Closed walks for free fermions on a graph of ten sites and 16 bonds

Each site has one fermion mode, and the number of particles is free. Enclose the lowest eigenvalue E₀ of
  (a) H = (−c₁†c₂ + c₁†c₃ − c₂†c₃ − c₂†c₄ − c₃†c₄ − c₃†c₅ − c₃†c₆ + c₄†c₆ + c₅†c₇ − c₅†c₈ − c₆†c₈ − c₇†c₈ − c₇†c₉ − c₈†c₉ + c₈†c₁₀ − c₉†c₁₀ + h.c.)
  (b) H = (−c₁†c₂ − c₁†c₃ − c₂†c₃ − c₂†c₄ − c₃†c₄ − c₃†c₅ − c₃†c₆ − c₄†c₆ − c₅†c₇ − c₅†c₈ − c₆†c₈ − c₇†c₈ − c₇†c₉ − c₈†c₉ − c₈†c₁₀ − c₉†c₁₀ + h.c.) + c₁†c₁ − c₂†c₂ + c₃†c₃ + c₄†c₄ + c₅†c₅ + c₆†c₆ + c₇†c₇ + c₈†c₈ − c₉†c₉ + c₁₀†c₁₀
  (c) H = (−c₁†c₂ − 2c₁†c₃ + c₂†c₃ + c₂†c₄ − 2c₃†c₄ − c₃†c₅ − 2c₃†c₆ − 2c₄†c₆ − 2c₅†c₇ − 2c₅†c₈ − c₆†c₈ − 2c₇†c₈ + c₇†c₉ + c₈†c₉ − 2c₈†c₁₀ − c₉†c₁₀ + h.c.)

Bounds, including intermediate ones, are rounded outwards (lower ones down, upper ones up). Percentages come from the rounded numbers as printed.

(a) Let T be the one-particle matrix. Filling its negative levels gives E₀ = (tr T − S)/2, with S = tr |T|. S is bounded through the traces of powers of T, which are sums over closed walks. Here tr T = 0. Applied to each site's unit vector, T, T² and T³ give
  site 1 (and 10, in another order): (0, −1, 1, 0, 0, 0, 0, 0, 0, 0), (2, −1, 1, 0, −1, −1, 0, 0, 0, 0), (2, −3, 5, −1, −1, −1, −1, 2, 0, 0)
  site 2 (and 9): (−1, 0, −1, −1, 0, 0, 0, 0, 0, 0), (−1, 3, 0, 1, 1, 0, 0, 0, 0, 0), (−3, 0, −6, −3, 0, 1, 1, −1, 0, 0)
  site 3 (and 8): (1, −1, 0, −1, −1, −1, 0, 0, 0, 0), (1, 0, 5, 0, 0, −1, −1, 2, 0, 0), (5, −6, 2, −6, −8, −7, −2, 2, −1, 2)
  site 4 (and 7): (0, −1, −1, 0, 0, 1, 0, 0, 0, 0), (0, 1, 0, 3, 1, 1, 0, −1, 0, 0), (−1, −3, −6, 0, 1, 4, 2, −2, 1, −1)
  site 5 (and 6): (0, 0, −1, 0, 0, 0, 1, −1, 0, 0), (−1, 1, 0, 1, 3, 2, 1, −1, 0, −1), (−1, 0, −8, 1, 2, 2, 4, −7, 1, −1)
Their squared norms add up to tr T² = 2·2 + 2·3 + 2·5 + 2·3 + 2·3 = 32, tr T⁴ = 2·8 + 2·12 + 2·32 + 2·13 + 2·19 = 168 and tr T⁶ = 2·46 + 2·57 + 2·227 + 2·73 + 2·141 = 1088. By Hölder's inequality, √((tr T²)³/tr T⁴) ≤ S ≤ √(n tr T²) for n sites. That is √(32³/168) ≤ S ≤ √(10·32), or 13.9659 ≤ S ≤ 17.8886.

By the rows' sums of absolute values, every level has a size x between 0 and 5. Sum over the levels a polynomial that is nonnegative there, and whose only odd power is x:
  (2x − 3)²(5 − x)(x + 8) = −4x⁴ + 187x² − 507x + 360, so S ≤ (−4·168 + 187·32 + 360·10)/507 = 8912/507 ≤ 17.5780
  (x² − 4x + 3)²(x² + 8x + 19) = x⁶ − 23x⁴ + 235x² − 384x + 171, so S ≤ (1088 − 23·168 + 235·32 + 171·10)/384 = 3227/192 ≤ 16.8073
  x(x − 2)²(5 − x)(9x² + 81x + 196) = −9x⁶ + 317x⁴ − 3084x² + 3920x, so S ≥ (9·1088 − 317·168 + 3084·32)/3920 = 6903/490 ≥ 14.0877
Finally, E₀ = −S/2.

Hence −8.4037 ≤ E₀ ≤ −7.0438, a gap of 19% of the upper bound's depth below the spectrum's mean (at 0). Numerically (uncertified) E₀ ≈ −8.0407, so the upper bound has 73% of the slack.

(b) Here tr T = 6. Applied to each site's unit vector, T, T² and T³ give
  site 1 (and 10): (1, −1, −1, 0, 0, 0, 0, 0, 0, 0), (3, 1, −1, 2, 1, 1, 0, 0, 0, 0), (3, −5, −9, 1, 2, 0, −1, −2, 0, 0)
  site 2 (and 9): (−1, −1, −1, −1, 0, 0, 0, 0, 0, 0), (1, 4, 2, 1, 1, 2, 0, 0, 0, 0), (−5, −8, −7, −7, −1, −1, −1, −3, 0, 0)
  site 3 (and 8): (−1, −1, 1, −1, −1, −1, 0, 0, 0, 0), (−1, 2, 6, 0, −2, −1, 1, 2, 0, 0), (−9, −7, 8, −7, −11, −9, 1, 4, −3, −2)
  site 4 (and 7): (0, −1, −1, 1, 0, −1, 0, 0, 0, 0), (2, 1, 0, 4, 1, −1, 0, 1, 0, 0), (1, −7, −7, 4, 0, −6, −2, 1, −1, −1)
  site 5 (and 6): (0, 0, −1, 0, 1, 0, −1, −1, 0, 0), (1, 1, −2, 1, 4, 2, −1, −1, 2, 1), (2, −1, −11, 0, 8, 4, −6, −9, −1, 0)
So tr T² = 2·3 + 2·4 + 2·6 + 2·4 + 2·4 = 42, tr T⁴ = 2·17 + 2·27 + 2·51 + 2·24 + 2·34 = 306 and tr T⁶ = 2·125 + 2·199 + 2·475 + 2·158 + 2·324 = 2562. By Hölder's inequality, √(42³/306) ≤ S ≤ √(10·42), or 15.5601 ≤ S ≤ 20.4940.

Now x ≤ 6:
  (x − 2)²(6 − x)(x + 10) = −x⁴ + 72x² − 256x + 240, so S ≤ (−306 + 72·42 + 240·10)/256 = 2559/128 ≤ 19.9922
  (x² − 4x + 3)²(x² + 8x + 19) = x⁶ − 23x⁴ + 235x² − 384x + 171, so S ≤ (2562 − 23·306 + 235·42 + 171·10)/384 = 37/2 = 18.5
Finally, E₀ = (6 − S)/2.

Hence −6.25 ≤ E₀ ≤ −4.7800, a gap of 19% of the upper bound's depth below the spectrum's mean (at 3). Numerically E₀ ≈ −5.8913, so the upper bound has 76% of the slack.

(c) Here tr T = 0. Applied to each site's unit vector, T, T² and T³ give
  site 1 (and 10): (0, −1, −2, 0, 0, 0, 0, 0, 0, 0), (5, −2, −1, 3, 2, 4, 0, 0, 0, 0), (4, −3, −28, −8, 1, −4, −4, −8, 0, 0)
  site 2 (and 9): (−1, 0, 1, 1, 0, 0, 0, 0, 0, 0), (−2, 3, 0, −2, −1, −4, 0, 0, 0, 0), (−3, 0, 20, 11, 0, 4, 2, 6, 0, 0)
  site 3 (and 8): (−2, 1, 0, −2, −1, −2, 0, 0, 0, 0), (−1, 0, 14, 5, 0, 4, 2, 4, 0, 0), (−28, 20, −16, −36, −26, −42, −8, −8, 6, −8)
  site 4 (and 7): (0, 1, −2, 0, 0, −2, 0, 0, 0, 0), (3, −2, 5, 9, 2, 4, 0, 2, 0, 0), (−8, 11, −36, −20, −9, −30, −8, −8, 2, −4)
  site 5 (and 6): (0, 0, −1, 0, 0, 0, −2, −2, 0, 0), (2, −1, 0, 2, 9, 4, 4, 4, −4, 4), (1, 0, −26, −9, −16, −8, −30, −42, 4, −4)
So tr T² = 2·5 + 2·3 + 2·14 + 2·9 + 2·9 = 80, tr T⁴ = 2·59 + 2·34 + 2·258 + 2·143 + 2·170 = 1328 and tr T⁶ = 2·970 + 2·586 + 2·5404 + 2·3010 + 2·3774 = 27488. By Hölder's inequality, √(80³/1328) ≤ S ≤ √(10·80), or 19.6352 ≤ S ≤ 28.2843.

Now x ≤ 8:
  (2x − 5)²(8 − x)(x + 13) = −4x⁴ + 491x² − 2205x + 2600, so S ≤ (−4·1328 + 491·80 + 2600·10)/2205 ≤ 27.1964
  (x² − 6x + 7)²(x² + 12x + 43) = x⁶ − 51x⁴ + 1191x² − 3024x + 2107, so S ≤ (27488 − 51·1328 + 1191·80 + 2107·10)/3024 ≤ 25.1687
  x(x − 4)²(8 − x)(x² + 16x + 72) = −x⁶ + 104x⁴ − 3712x² + 9216x, so S ≥ (27488 − 104·1328 + 3712·80)/9216 = 647/32 ≥ 20.2187
Finally, E₀ = −S/2.

Hence −12.5844 ≤ E₀ ≤ −10.1093, a gap of 24% of the upper bound's depth below the spectrum's mean (at 0). Numerically E₀ ≈ −11.8150, so the upper bound has 69% of the slack.